Contact forces on a line: energy bounds for AAAABB with masses 1 : 1

Particles on a continuous line, at zero total momentum, have H = Σpᵢ²/2mᵢ − Σgᵢⱼ δ(xᵢ − xⱼ), with ħ = 1, masses m_A = 1 and m_B = 1, and couplings g_AA = 1, g_AB = 2 and g_BB = 1. Like particles are bosons. Bound the bottom E of the spectrum of AAAABB, and test its stability.

Bounds given as decimals are rounded outwards (lower ones down, upper ones up), and decimal values of ε down. Percentages come from the printed numbers.

Pairs. If the kinetic energy is shared out as Σaᵢⱼpᵢⱼ², with pᵢⱼ conjugate to xᵢ − xⱼ, each attractive pair contributes at least −g²/4a. With μ the reduced mass, the naive a = 1/(10μ) drops the pairs' overall motion, and Hall and Post's a = (mᵢ + mⱼ)/(2μΣm) does not. Their optimized version also mixes spectators' momenta into each pᵢⱼ (particles are numbered alphabetically). Percentages are gaps to the best upper bound, relative to its size.
The attractive pairs AA, AB and BB get a = (1/5, 1/5, 1/5) and E ≥ 6 × (−5/4) + 8 × (−5) − 5/4 = −195/4 (132%), or a = (1/3, 1/3, 1/3) and E ≥ 6 × (−3/4) + 8 × (−3) − 3/4 = −117/4 (39%). With p₁₂ = (p₁ − p₂)/2, p₁₅ = (p₁ − p₅)/2 − (2/29)(p₂ + p₃ + p₄) − (1/58)p₆ and p₅₆ = (p₅ − p₆)/2, the shares can be a = (0.2244, 0.4255, 0.2066), rounded down, and E ≥ −26.70 (27%).

Orderings. Cut space into the orderings of the particles, and split each contact's g into shares y and y′ for the two orderings that meet there. In one ordering, give the particles numbers u that step up by y from left to right. Completing the squares |∂ᵢΨ + 2mᵢuᵢΨ|², with Σmu shifted to 0, absorbs those shares and leaves the energy ε = −2[Σmu² − (Σmu)²/Σm], so E ≥ min ε. One choice is y = g/2. Another is Barta's, 2mᵢuᵢ = −∂ᵢ ln ψ for ψ = exp(−Σκᵢⱼ|xᵢ − xⱼ|) with κ = μg, and then ε is ψ's local energy. Mirror images are counted together.
Here κ = 1/2 (AA), 1 (AB) and 1/2 (BB).
ordering | ε for y = g/2 | 2mu from ψ | its ε
AAAABB | −161/12 | −7/2, −5/2, −3/2, −1/2, 7/2, 9/2 | −107/4
AAABAB | −95/4 | −7/2, −5/2, −3/2, 3/2, 3/2, 9/2 | −91/4
AAABBA | −209/12 | −7/2, −5/2, −3/2, 3/2, 5/2, 7/2 | −83/4
AABAAB | −281/12 | −7/2, −5/2, −1/2, 1/2, 3/2, 9/2 | −83/4
AABABA | −365/12 | −7/2, −5/2, −1/2, 1/2, 5/2, 7/2 | −75/4
AABBAA | −75/4 | −7/2, −5/2, −1/2, 1/2, 5/2, 7/2 | −75/4
ABAAAB | −245/12 | −7/2, −5/2, −1/2, 1/2, 3/2, 9/2 | −83/4
ABAABA | −107/4 | −7/2, −5/2, −1/2, 1/2, 5/2, 7/2 | −75/4
BAAAAB | −59/4 | −9/2, −3/2, −1/2, 1/2, 3/2, 9/2 | −91/4
Halving is limited by AABABA, where u = (0, 1/2, 3/2, 5/2, 7/2, 9/2) and E ≥ −2[165/4 − (25/2)²/6] = −365/12 (45%). Barta's choice is limited by AAAABB, and gives E ≥ −107/4 (27%).

Best shares. Maximizing min ε, with y + y′ ≥ g at each contact, is a convex problem, whose solution is rounded here. The last column compares its multipliers with the orderings' probabilities in the best one-term trial state, each rounded so that they add up to 1.
ordering | y | ε | probability
AAAABB | 0.5, 0.5, 0.5, 1.62, 0.5 | −21.06 | 0.112 / 0.098
AAABAB | 0.5, 0.5, 1.253, 0.38, 1.195 | −21.05 | 0.128 / 0.120
AAABBA | 0.5, 0.5, 1.369, 0.5, 0.805 | −21.05 | 0.140 / 0.144
AABAAB | 0.5, 0.916, 0.747, 0.5, 1.276 | −21.06 | 0.134 / 0.133
AABABA | 0.5, 1.003, 0.631, 0.907, 0.724 | −21.06 | 0.149 / 0.159
AABBAA | 0.5, 1.093, 0.5, 1.093, 0.5 | −21.06 | 0.074 / 0.079
ABAAAB | 0.596, 1.084, 0.5, 0.5, 1.338 | −21.05 | 0.132 / 0.133
ABAABA | 0.662, 0.997, 0.5, 0.997, 0.662 | −21.05 | 0.074 / 0.079
BAAAAB | 1.404, 0.5, 0.5, 0.5, 1.404 | −21.06 | 0.057 / 0.055
So E ≥ −21.06, and with six decimals in y, E ≥ −21.051 (0.24%, 0.1 s).

Upper bounds. The state exp(−Σ c × gap between neighbours) is continuous if each rate c depends only on the two groups that the gap separates, and an ordering then has weight Π1/c, as does its mirror image.
Barta's ψ has c = 7/2 (A|AAABB), 9/2 (B|AAAAB), 6 (AA|AABB), 6 (AB|AAAB), 8 (BB|AAAA), 15/2 (AAA|ABB) and 13/2 (AAB|AAB), and the weighted mean of its ε gives E ≤ −20.91. Rates (3.6, 4.3, 6.1, 6.1, 7.5, 7.4, 6.7) give −20.981, and a sum of six such terms gives −21.000 (12 s).

Result. The same method bounds the fragments, whose energies are the break-up thresholds. For the whole cluster, −21.051 ≤ E ≤ −21.000. The thresholds obey E(AAABB) ≥ −13.068, E(AAAAB) ≥ −10.210, E(AABB) + E(AA) ≥ −7.334 and E(AAAB) + E(AB) ≥ −6.860, and the rest are no lower than the last, so AAAABB is stable by at least 7.9.